Handy–Bessis bounds for the asymmetric double well x⁶ − 3x⁵ − 0.1x⁴ + x³ − 5x²

A particle on the whole line has H = ½p² + V, with V = x⁶ − 3x⁵ − 0.1x⁴ + x³ − 5x² and ħ = m = 1. V has a local minimum of −68.7 at x ≈ 2.55; a local minimum of −2.57 at x ≈ −0.861; a local maximum of 0 at x = 0. Bound the lowest level, E₀.

Bounds, including derived ones, are rounded outwards (lower ones down, upper ones up). Widths come from the printed numbers.

The lowest state has no node, so μₜ = ∫xᵗψ dx are the moments of a positive measure. For a test function h, (H − E)h = R with
  R = −0.5h″ + (x⁶ − 3x⁵ − 0.1x⁴ + x³ − 5x² − E)h.
At E = E₀, ∫Rψ dx = 0. Taking h = xᵗ gives
  μₜ₊₆ − 3μₜ₊₅ − 0.1μₜ₊₄ + μₜ₊₃ − 5μₜ₊₂ − Eμₜ − 0.5t(t − 1)μₜ₋₂ = 0
With μ₀ = 1, in terms of E, μ₁, μ₂, μ₃, μ₄ and μ₅,
  μ₆ = E + 5μ₂ − μ₃ + 0.1μ₄ + 3μ₅
  μ₇ = 3E + Eμ₁ + 15μ₂ + 2μ₃ − 0.7μ₄ + 9.1μ₅
  μ₈ = 1 + 9.1E + 3Eμ₁ + 45.5μ₂ + Eμ₂ + 5.9μ₃ + 2.91μ₄ + 26.6μ₅
  μ₉ = 3 + 26.6E + 3μ₁ + 9.1Eμ₁ + 133μ₂ + 3Eμ₂ + 18.9μ₃ + Eμ₃ + 8.56μ₄ + 82.71μ₅

Their Hankel matrix must be positive. For instance,
  μ₄μ₆ − μ₅² = Eμ₄ + 5μ₂μ₄ − μ₃μ₄ + 0.1μ₄² + 3μ₄μ₅ − μ₅² ≥ 0
Where that fails, some h has R > 0, which the integral above forbids at E₀. At E = −65,
  h = x⁴ − 10x³ + 37x² − 60x + 36.06
  h″ = 12x² − 60x + 74
  R = x¹⁰ − 13x⁹ + 66.9x⁸ − 169x⁷ + 197.36x⁶ − 15.18x⁵ − 183.606x⁴ − 313.94x³ + 2218.7x² − 3870x + 2306.9
R is positive, with minimum 0.036 at x ≈ 2.57. As h > 0 too, the local energy E + R/h exceeds E, and E₀ > −65 (Barta).
At E = −53,
  h = x⁶ − 15x⁵ + 92x⁴ − 295.1x³ + 522.1x² − 483.59x + 183.58
  h″ = 30x⁴ − 300x³ + 1104x² − 1770.6x + 1044.2
  R = x¹² − 18x¹¹ + 136.9x¹⁰ − 568.6x⁹ + 1378.2x⁸ − 1853.38x⁷ + 880.04x⁶ + 700.219x⁵ + 1748.552x⁴ − 12888.77x³ + 26201.4x² − 24744.97x + 9207.64
R is positive, with minimum 0.0081 at x ≈ 2.15. Here h changes sign at x ≈ 2.00 and 2.97. Kept only where h < 0, so that hR < 0, the test function is a trial state of energy below E, so E₀ < −53.
The table has the best bounds found as more moments are used, each with an exactly checked h. Diagonalization guides the search for E. The interval's width is relative to the first excitation energy, E₁ − E₀ ≈ 15.1.

moments up to | matrix size | E₀ | width | seconds
x⁶ | 4 | ≥ −68.7 | — | 0.02
x⁸ | 5 | ≥ −68.7 | — | 0.03
x¹⁰ | 6 | ≥ −63.9 | — | 0.04
x¹² | 7 | [−63.4, −55.5] | 0.52 | 0.05
x¹⁴ | 8 | [−62.0, −58.6] | 0.23 | 0.06
x¹⁶ | 9 | [−61.13, −59.5] | 0.11 | 0.07
x²⁰ | 11 | [−60.76, −60.43] | 0.022 | 0.1
x²⁴ | 13 | [−60.684, −60.616] | 0.0045 | 0.2
x²⁸ | 15 | [−60.645, −60.628] | 0.0011 | 0.2
x³² | 17 | [−60.6391, −60.6351] | 2.6×10⁻⁴ | 0.3
x⁴⁰ | 21 | [−60.63759, −60.63736] | 1.5×10⁻⁵ | 0.6

Any positive factor may multiply both the measure and the test function, which changes the recursion. With moments up to x²⁰, and factors scaled to the diagonalized state's size:

factor | E₀ | width
exp(−0.016x²) | [−60.76, −60.44] | 0.021
exp(−0.04x²) | [−60.77, −60.45] | 0.021
exp(−0.1x²) | [−60.81, −60.48] | 0.022
exp(−0.001x⁴) | [−60.76, −60.44] | 0.021
exp(−0.003x⁴) | [−60.76, −60.46] | 0.020
exp(−0.008x⁴) | [−60.77, −60.51] | 0.017

With the factor exp(−0.008x⁴),
  R = −0.5h″ + 0.032x³h′ + (0.999488x⁶ − 3x⁵ − 0.1x⁴ + x³ − 4.952x² − E)h
  0.999488μₜ₊₆ − 3μₜ₊₅ − 0.1μₜ₊₄ + μₜ₊₃ + 0.008(4t − 619)μₜ₊₂ − Eμₜ − 0.5t(t − 1)μₜ₋₂ = 0
At E = −64,
  h = x⁶ − 10x⁵ + 40x⁴ − 90x³ + 147x² − 180x + 108.43
  h′ = 6x⁵ − 50x⁴ + 160x³ − 270x² + 294x − 180
  h″ = 30x⁴ − 200x³ + 480x² − 540x + 294
  R = 0.999488x¹² − 12.99488x¹¹ + 69.87952x¹⁰ − 207.95392x⁹ + 398.164736x⁸ − 523.98784x⁷ + 414.71448384x⁶ − 363.25x⁵ + 1635.621x⁴ − 4665.97x³ + 8631.05464x² − 11250x + 6792.52
R is positive, with minimum 0.14 at x ≈ 2.56. Also h > 0, so E₀ > −64.
At E = −59,
  h = x⁸ − 17x⁷ + 124x⁶ − 506.4x⁵ + 1265.5x⁴ − 1980.76x³ + 1896.37x² − 1016.5x + 234.396
  h′ = 8x⁷ − 119x⁶ + 744x⁵ − 2532x⁴ + 5062x³ − 5942.28x² + 3792.74x − 1016.5
  h″ = 56x⁶ − 714x⁵ + 3720x⁴ − 10128x³ + 15186x² − 11884.56x + 3792.74
  R = 0.999488x¹⁴ − 19.991296x¹³ + 174.836512x¹² − 875.4407232x¹¹ + 2749.956064x¹⁰ − 5521.22985088x⁹ + 6673.48905856x⁸ − 3817.844752x⁷ + 2296.606989248x⁶ − 18607.19744x⁵ + 62495.10384x⁴ − 106565.264x³ + 103132.101008x² − 54031.22x + 11932.994
R is positive, with minimum 0.0041 at x ≈ 2.73. Here h changes sign at x ≈ 1.97 and 2.97, so E₀ < −59.

moments up to | E₀ with this factor | width | seconds
x⁶ | ≥ −68.6 | — | 0.02
x⁸ | [−68.3, 73.7] | 9.4 | 0.05
x¹⁰ | [−64.1, −10.2] | 3.6 | 0.05
x¹² | [−62.8, −54.3] | 0.56 | 0.05
x¹⁴ | [−62.1, −59.4] | 0.18 | 0.06
x¹⁶ | [−60.99, −59.6] | 0.092 | 0.07
x²⁰ | [−60.77, −60.51] | 0.017 | 0.1
x²⁴ | [−60.674, −60.620] | 0.0036 | 0.2
x²⁸ | [−60.6412, −60.629] | 8.1×10⁻⁴ | 0.3
x³² | [−60.6393, −60.6364] | 1.9×10⁻⁴ | 0.4
x⁴⁰ | [−60.63757, −60.63742] | 9.9×10⁻⁶ | 0.7

Let E* be the lowest level for V = x⁶ − 3x⁵ − 0.1x⁴ + x³ − 2.5x². With test functions exp(−0.008x⁴) h,
  R = −0.5h″ + 0.032x³h′ + (0.999488x⁶ − 3x⁵ − 0.1x⁴ + x³ − 2.452x² − E)h
  0.999488μₜ₊₆ − 3μₜ₊₅ − 0.1μₜ₊₄ + μₜ₊₃ + 0.004(8t − 613)μₜ₊₂ − Eμₜ − 0.5t(t − 1)μₜ₋₂ = 0
  μ₆ = (31250E + 76625μ₂ − 31250μ₃ + 3125μ₄ + 93750μ₅)/31234
  μ₇ = (1464843750E + 488031250Eμ₁ + 3591796875μ₂ − 283808125μ₃ − 341546875μ₄ + 4443334375μ₅)/487781378
At E = −50,
  h = x⁴ − 10x³ + 37x² − 60x + 36.1
  h′ = 4x³ − 30x² + 74x − 60
  h″ = 12x² − 60x + 74
  R = 0.999488x¹⁰ − 12.99488x⁹ + 66.881056x⁸ − 168.96928x⁷ + 200.0575168x⁶ − 41.74x⁵ − 101.966x⁴ − 318.7x³ + 1755.4828x² − 2970x + 1768
R is positive, with minimum 0.080 at x ≈ 2.52. Also h > 0, so E* > −50.
At E = −36,
  h = x⁶ − 15x⁵ + 92x⁴ − 295x³ + 521.6x² − 482.94x + 183.49
  h′ = 6x⁵ − 75x⁴ + 368x³ − 885x² + 1043.2x − 482.94
  h″ = 30x⁴ − 300x³ + 1104x² − 1770x + 1043.2
  R = 0.999488x¹² − 17.99232x¹¹ + 136.852896x¹⁰ − 568.34896x⁹ + 1379.8729408x⁸ − 1891.61273472x⁷ + 1107.24805312x⁶ + 174.444x⁵ + 1550.1302x⁴ − 9117.7952x³ + 17775.68252x² − 16500.84x + 6084.04
R is positive, with minimum 0.037 at x ≈ 2.10. Here h changes sign at x ≈ 2.02 and 2.90, so E* < −36.
Moments up to x⁴⁰ put E* in [−45.24916, −45.24896], and E* − E₀ in [15.38826, 15.38861].